Two-mode Dicke model of 4 + 20 qubits with a diamagnetic term

Qubits with Pauli matrices X, Y, Z form groups of N = 4 and 20, and Σₛ sums over group s. They couple to two untruncated modes through q = a + a†, q′ = b + b† and yₛ = ΣₛXᵢ/√Nₛ. In units of a's quantum,
H = a†a + b†b + 0.25Σ₁Zᵢ + 0.5Σ₂Zᵢ + 0.1q² + 0.4qy₁ + 0.5qy₂ − 0.25q′y₁ + 0.3q′y₂.
Enclose the ground energy E over all spin sectors, and ⟨q²⟩.

Bounds are rounded outwards (lower ones down, upper ones up), and product states' energies are rounded up. Gaps come from the printed numbers.

With |A|² = A†A, a†a = |a − a†|²/4 + q²/4 − 1/2, so the commuting coordinates x = (q, q′, y₁, y₂) have the potential xᵀKx/4, with K = [1.4, 0, 0.8, 1; 0, 1, −0.5, 0.6; 0.8, −0.5, 0, 0; 1, 0.6, 0, 0]. The qubits' splittings are Δ = 0.5, 1. If each group were an oscillator (Holstein–Primakoff), the squared frequencies would be the eigenvalues of diag(1, 1, 0.5, 1)(K + diag(0, 0, 0.5, 1)), so z⁴ − 3.65z³ + 2.845z² + 0.434z − 0.0408 = 0 and z ≈ −0.184, 0.0670, 1.39, 2.38. A negative root means that ⟨X⟩ = 0 is unstable at large N, so there is no estimate. A product state with ⟨X⟩ = 0.894, 0.604, and each mode in its best Gaussian state, gives E ≤ −11.506. Ritz's method on 18480 permutation-symmetric states about ⟨X⟩ = 0 gives E ≤ −11.645, a gain of C ≈ 0.139.

From below, subtract |A|²/4 for one operator A on each mode and each qubit, as if the ground state were a Gaussian in x.
For a: A = (a − a†) + 1.06q − 0.05q′ + 0.75y₁ + 0.63y₂. Its commutator leaves (1.06 − 1)/2 = 0.03.
For b: A = (b − b†) − 0.05q + 0.94q′ − 0.32y₁ + 0.4y₂. Its commutator leaves (0.94 − 1)/2 = −0.03.
For a qubit of group 1: A = −icY + 1.06(X − y₁/√4) + (0.22q − 0.09q′ + 0.58y₁ − 0.13y₂)/√4. Its own X has the weight 1.06 + (0.58 − 1.06)/4 = 0.94, so c = 0.5/0.94 ≈ 0.53191 makes the commutator supply 0.25Z. In the sum over the group, Σ(X − y/√N)² = N − y² and its cross terms cancel, so the group costs 4(c² + 1.06²)/4 ≤ 1.407.
For a qubit of group 2: A = −icY + 1.13(X − y₂/√20) + (0.46q + 0.29q′ − 0.32y₁ + 0.82y₂)/√20. Its own X has the weight 1.13 + (0.82 − 1.13)/20 = 1.1145, so c = 1/1.1145 ≈ 0.89726, and the cost is 20(c² + 1.13²)/4 ≤ 10.41.
Let W's rows be the linear forms in x that end each A. What is left of K is
K + diag(0, 0, 1.06², 1.13²) − WᵀW = [0.0139, −0.0136, 0.0086, 0.0036; −0.0136, 0.0217, −0.0167, 0.006; 0.0086, −0.0167, 0.0199, −0.0067; 0.0036, 0.006, −0.0067, 0.0307].
That is positive semidefinite, with the nonzero pivots 0.014, 0.0084, 0.0064, 0.019, so E ≥ 0.03 − 0.03 − 1.407 − 10.41 = −11.817.

With more digits, and with parts of W left out:
restriction | lower bound | gap/C | time
no x in the modes' A (adiabatic) | −12.599 | 6.9 | 10 ms
W diagonal | −12.913 | 9.1 | 10 ms
no q or q′ in the qubits' A | −11.884 | 1.7 | 10 ms
no y in the modes' A | −12.209 | 4.1 | 10 ms
no restriction | −11.763 | 0.85 | 10 ms

Re-optimized squares give H + 0.05q² ≥ −11.425 and H − 0.05q² ≥ −12.353. Subtracting E ≤ −11.645 and dividing shows 4.4 ≤ ⟨q²⟩ ≤ 14.16 in the ground state, where a's vacuum has 1.

With one thing changed, and C taken afresh in each row:
change | product state's ⟨X⟩ | its energy | oscillator estimate | E | gap/C
mode–qubit couplings × 0.25 | 0, 0 | −10.9083920 | −10.9253302 | [−10.9252777, −10.9252683] | 5.6e-4
× 0.5 | 0, 0 | −10.90839 | −10.98299 | [−10.98170, −10.98145] | 0.0034
× 0.75 | 0, 0 | −10.9083 | −11.1380 | [−11.1102, −11.1059] | 0.022
× 1.5 | 0.985, 0.929 | −18.255 | unstable | [−18.401, −18.284] | 4.0
× 2 | 0.995, 0.978 | −30.170 | unstable | [−30.260, −30.180] | 8.0
each N × 4 | 0.894, 0.604 | −46.300 | unstable | [−46.550, −46.423] | 1.0
each N × 20 | 0.894, 0.604 | −231.870 | unstable | [−232.117, −231.991] | 1.0